As–D stretches of ethylarsine, deuterated, with 4 quanta

In ethylarsine (SMILES CC[AsH2]), with the dihedral C–C–As–(lone pair) near 60°, take 2 As–D bonds that share their As atom (with D in place of H), namely those of the AsD₂ group, and no other motion. With Δrᵢ a bond's extension and Morse parameters a = 1.54 Å⁻¹, let xᵢ = aᵢΔrᵢ ∈ ℝ, pᵢ = −i∂/∂xᵢ and yᵢ = 1 − exp(−xᵢ). Masses, angles and B3LYP/def2-SVP force constants, rounded, give in cm⁻¹

H = 20.4(p₁² + p₂²) − 0.04p₁p₂ + 29300y₁² + 29100y₂² − 300y₁y₂.

With eigenvalues E₀ ≤ E₁ ≤ … counted by multiplicity, enclose the cluster E₁₀ to E₁₄, in which the bonds share 4 quanta. All claims are about this model, not about experiment.

Bounds, including derived ones and the highest Ritz value, are rounded outwards (lower ones down, upper ones up), and the fraction paid for each cross term is rounded up. Percentages come from the printed numbers.

Uncoupled, the Morse levels are 1546.247(v + ½) − 20.4(v + ½)² for bond 1 and 1540.961(v + ½) − 20.4(v + ½)² for bond 2. In products of those states the cluster's diagonal energies are 7309.9 for |40⟩; 7426.4 for |31⟩; 7461.7 for |22⟩; 7415.8 for |13⟩; 7288.8 for |04⟩. Moving one quantum gives elements such as ⟨40|H|31⟩ = −8.5 and ⟨31|H|22⟩ = −10.4; for harmonic bonds 1 and 2 with a single quantum it would be −0.02·37.83 − 150/37.83 = −4.7, where 37.83 is the geometric mean of √(29300/20.4) and √(29100/20.4). The eigenvalues of this block are the usual local-mode estimate, and are not bounds.

To count levels, pay for each cross term out of its two squares (2|ab| ≤ a² + b²). That leaves 0.999 of the pᵢ² terms and 0.994 of the yᵢ² terms, so H is at least a sum of Morse oscillators with levels 1540.830(v + ½) − 20.3796(v + ½)² for bond 1 and 1535.563(v + ½) − 20.3796(v + ½)² for bond 2. It gives E₁₀ ≥ 7262.6, which is 25.6 too low. But it has just 15 states with at most 4 quanta, and the lowest of the others, |05⟩, proves E₁₅ ≥ 8594.4.

That is 1128 above the highest Ritz value in those 15 products, 7466.59, so Temple's inequality, with that Ritz vector's variance, gives E₁₄ ≥ 7466.47. For the other levels it would divide by spacings inside the cluster. Lehmann's method needs only the outer gap: if (H − λ)(H − 8594.4) is negative on a j-dimensional space, then E_(15−j) > λ. The table gives the distance between Lehmann's and Ritz's bounds before rounding (but with their floating-point margins), for three levels and for the widest in the cluster, which is also given relative to the cluster's spread of 178.

quanta in the basis | functions | E₀ | E₁₀ | E₁₄ | widest | widest/spread | time
≤ 4 | 15 | 3.0×10⁻⁷ | 0.049 | 0.11 | 0.11 | 0.062% | 20 ms
≤ 6 | 28 | 5.4×10⁻⁸ | 0.0039 | 0.0055 | 0.0076 | 0.0043% | 30 ms
≤ 8 | 45 | 6.5×10⁻⁸ | 5.1×10⁻⁵ | 4.6×10⁻⁵ | 9.7×10⁻⁵ | 5.4×10⁻⁵% | 30 ms
≤ 10 | 66 | 8.6×10⁻⁸ | 9.9×10⁻⁷ | 6.3×10⁻⁷ | 1.5×10⁻⁶ | 8.4×10⁻⁷% | 50 ms

The best enclosures are 1533.34796 ≤ E₀ ≤ 1533.34797 and the following. The last column is the Ritz state's weight on products with all quanta in one bond, uncertified.

level | enclosure | block's eigenvalue | which is | weight
E₁₀ | [7288.17848, 7288.17849] | 7288.2034 | too high | 1.00
E₁₁ | [7309.27094, 7309.27095] | 7309.2959 | too high | 0.99
E₁₂ | [7413.53847, 7413.53849] | 7413.5647 | too high | 0.005
E₁₃ | [7424.98937, 7424.98938] | 7425.0199 | too high | 0.01
E₁₄ | [7466.53101, 7466.53102] | 7466.5599 | too high | 0.0002

The same calculation encloses the lower clusters. The lowest 2 levels of a cluster span [10.496, 10.497] with 1 quantum, [10.549, 10.550] with 2, [15.765, 15.766] with 3 and [21.092, 21.093] with 4. So for these As–D bonds the span provably grows from 1 to 4 quanta.

Gaps and ratios use the printed bounds unless stated. Intermediate decimals and uncertified values are each rounded from full precision.